A Schur complement for the five-state quantum Potts model on a star with three arms

The bonds ⟨ij⟩ are 1–2, 1–3, 1–4. Each site has one of five colours. A bond with equal colours has energy J, and each change of one site's colour has amplitude −h. Enclose the lowest eigenvalue E₀ for
  (a) J = −3; h = 3 on site 1 and 1 elsewhere
  (b) J = 3; h = 2
  (c) J = −2; h = 1

Bounds, including intermediate ones, are rounded outwards (lower ones down, upper ones up). Percentages come from the rounded numbers as printed.

(a) No off-diagonal element is positive, so by Perron–Frobenius some ground state is nonnegative and has every symmetry. Up to the site permutations (2 3 4) and (2 3), and renaming the colours, the amplitudes (with their weights) are ψ₁ on AAAA (5), ψ₂ on AAAB (60), ψ₃ on AABB (60), ψ₄ on AABC (180), ψ₅ on ABBB (20), ψ₆ on ABBC (180), ψ₇ on ABCD (120). The weight w counts the configurations that share an amplitude. H is symmetric for the squared norm Σ wψ², and ⟨H⟩ = Σ wψ(Hψ)/Σ wψ². On the amplitudes, H acts as
  (Hψ)₁ = −9ψ₁ − 12ψ₂ − 12ψ₅
  (Hψ)₂ = −ψ₁ − 9ψ₂ − 5ψ₃ − 6ψ₄ − 9ψ₆
  (Hψ)₃ = −5ψ₂ − 3ψ₃ − 6ψ₄ − ψ₅ − 12ψ₆
  (Hψ)₄ = −2ψ₂ − 2ψ₃ − 13ψ₄ − 2ψ₆ − 8ψ₇
  (Hψ)₅ = −3ψ₁ − 3ψ₃ − 9ψ₅ − 9ψ₆
  (Hψ)₆ = −3ψ₂ − 4ψ₃ − 2ψ₄ − ψ₅ − 10ψ₆ − 4ψ₇
  (Hψ)₇ = −12ψ₄ − 6ψ₆ − 6ψ₇

Single out ψ₄, which has the lowest diagonal entry. Call its index a, and write Hₐₖ for the coefficient of ψₖ in (Hψ)ₐ. The block Q of the other amplitudes has no positive off-diagonal element. So for any positive vector u, it exceeds the diagonal matrix of the ratios dₖ = (Qu)ₖ/uₖ by a sum of squares. Eliminating those amplitudes then proves H ≥ E, if E is below every dₖ and Σₖ HₐₖHₖₐ/(dₖ − E) ≤ Hₐₐ − E. With u = (33, 26, 22, 20, 19, 19) the ratios are −283/11, −274/13, −222/11, −129/5, −452/19, −12, and E = −26.06 passes:
  12/(−274/13 + 26.06) + 12/(−222/11 + 26.06) + 4/(−452/19 + 26.06) + 96/(−12 + 26.06) ≤ 13.0392 ≤ −13 + 26.06 = 13.06.

For an upper bound, ψ = (8, 7, 6, 6, 5, 5, 5) has Hψ = (−216, −182, −154, −154, −132, −132, −132) and ⟨H⟩ = (−8640 − 76440 − 55440 − 166320 − 13200 − 118800 − 79200)/(320 + 2940 + 2160 + 6480 + 500 + 4500 + 3000) ≤ −26.0321. Second-order perturbation theory, Hₐₐ − Σₖ HₐₖHₖₐ/(Hₖₖ − Hₐₐ), gives −13 − 3 − 6/5 − 4/3 − 96/7 ≈ −32.248, provably too low.

Hence −26.06 ≤ E₀ ≤ −26.0321, a gap of 0.16% of the trial energy's depth below the best unsymmetrized configuration (at −9). Numerically (uncertified) E₀ ≈ −26.0393, so the lower bound has 74% of the slack.

(b) Now
  (Hψ)₁ = 9ψ₁ − 24ψ₂ − 8ψ₅
  (Hψ)₂ = −2ψ₁ − 6ψ₃ − 12ψ₄ − 6ψ₆
  (Hψ)₃ = −6ψ₂ + 3ψ₃ − 12ψ₄ − 2ψ₅ − 12ψ₆
  (Hψ)₄ = −4ψ₂ − 4ψ₃ − 9ψ₄ − 4ψ₆ − 8ψ₇
  (Hψ)₅ = −2ψ₁ − 6ψ₃ − 6ψ₅ − 18ψ₆
  (Hψ)₆ = −2ψ₂ − 4ψ₃ − 4ψ₄ − 2ψ₅ − 12ψ₆ − 8ψ₇
  (Hψ)₇ = −12ψ₄ − 12ψ₆ − 8ψ₇

Single out ψ₆. With u = (1, …, 1) the ratios are −23, −20, −17, −25, −14, −20, and E = −30.66 passes:
  12/(−20 + 30.66) + 48/(−17 + 30.66) + 16/(−25 + 30.66) + 36/(−14 + 30.66) + 96/(−20 + 30.66) ≤ 18.6330 ≤ −12 + 30.66 = 18.66.

With u = (7, 8, 9, 9, 10, 10) the ratios are −209/7, −22, −149/9, −229/9, −64/5, −94/5, and E = −30.42 passes:
  12/(−22 + 30.42) + 48/(−149/9 + 30.42) + 16/(−229/9 + 30.42) + 36/(−64/5 + 30.42) + 96/(−94/5 + 30.42) ≤ 18.4078 ≤ −12 + 30.42 = 18.42.

For an upper bound, ψ = (4, 4, 5, 5, 6, 6, 6) has Hψ = (−108, −134, −153, −153, −182, −180, −180) and ⟨H⟩ = (−2160 − 32160 − 45900 − 137700 − 21840 − 194400 − 129600)/(80 + 960 + 1500 + 4500 + 720 + 6480 + 4320) = −243/8 = −30.375. Second-order perturbation theory gives −12 − 1 − 16/5 − 16/3 − 6 − 24 ≈ −51.533, provably too low.

Hence −30.42 ≤ E₀ ≤ −30.375, a gap of 0.15% of the trial energy's depth below the best unsymmetrized configuration (at 0). Numerically E₀ ≈ −30.3981, so the upper bound has 51% of the slack.

(c) Now
  (Hψ)₁ = −6ψ₁ − 12ψ₂ − 4ψ₅
  (Hψ)₂ = −ψ₁ − 7ψ₂ − 3ψ₃ − 6ψ₄ − 3ψ₆
  (Hψ)₃ = −3ψ₂ − 2ψ₃ − 6ψ₄ − ψ₅ − 6ψ₆
  (Hψ)₄ = −2ψ₂ − 2ψ₃ − 8ψ₄ − 2ψ₆ − 4ψ₇
  (Hψ)₅ = −ψ₁ − 3ψ₃ − 3ψ₅ − 9ψ₆
  (Hψ)₆ = −ψ₂ − 2ψ₃ − 2ψ₄ − ψ₅ − 6ψ₆ − 4ψ₇
  (Hψ)₇ = −6ψ₄ − 6ψ₆ − 4ψ₇

Single out ψ₄. With u = (26, 20, 16, 14, 13, 13) the ratios are −226/13, −253/20, −23/2, −233/14, −196/13, −10, and E = −17.45 passes:
  12/(−253/20 + 17.45) + 12/(−23/2 + 17.45) + 4/(−196/13 + 17.45) + 24/(−10 + 17.45) ≤ 9.4239 ≤ −8 + 17.45 = 9.45.

For an upper bound, ψ = (8, 6, 5, 5, 4, 4, 4) has Hψ = (−136, −107, −86, −86, −71, −70, −70) and ⟨H⟩ = (−5440 − 38520 − 25800 − 77400 − 5680 − 50400 − 33600)/(320 + 2160 + 1500 + 4500 + 320 + 2880 + 1920) = −5921/340 ≤ −17.4147. Second-order perturbation theory gives −8 − 12 − 2 − 2 − 6 = −30, provably too low.

Hence −17.45 ≤ E₀ ≤ −17.4147, a gap of 0.31% of the trial energy's depth below the best unsymmetrized configuration (at −6). Numerically E₀ ≈ −17.4185, so the lower bound has 89% of the slack.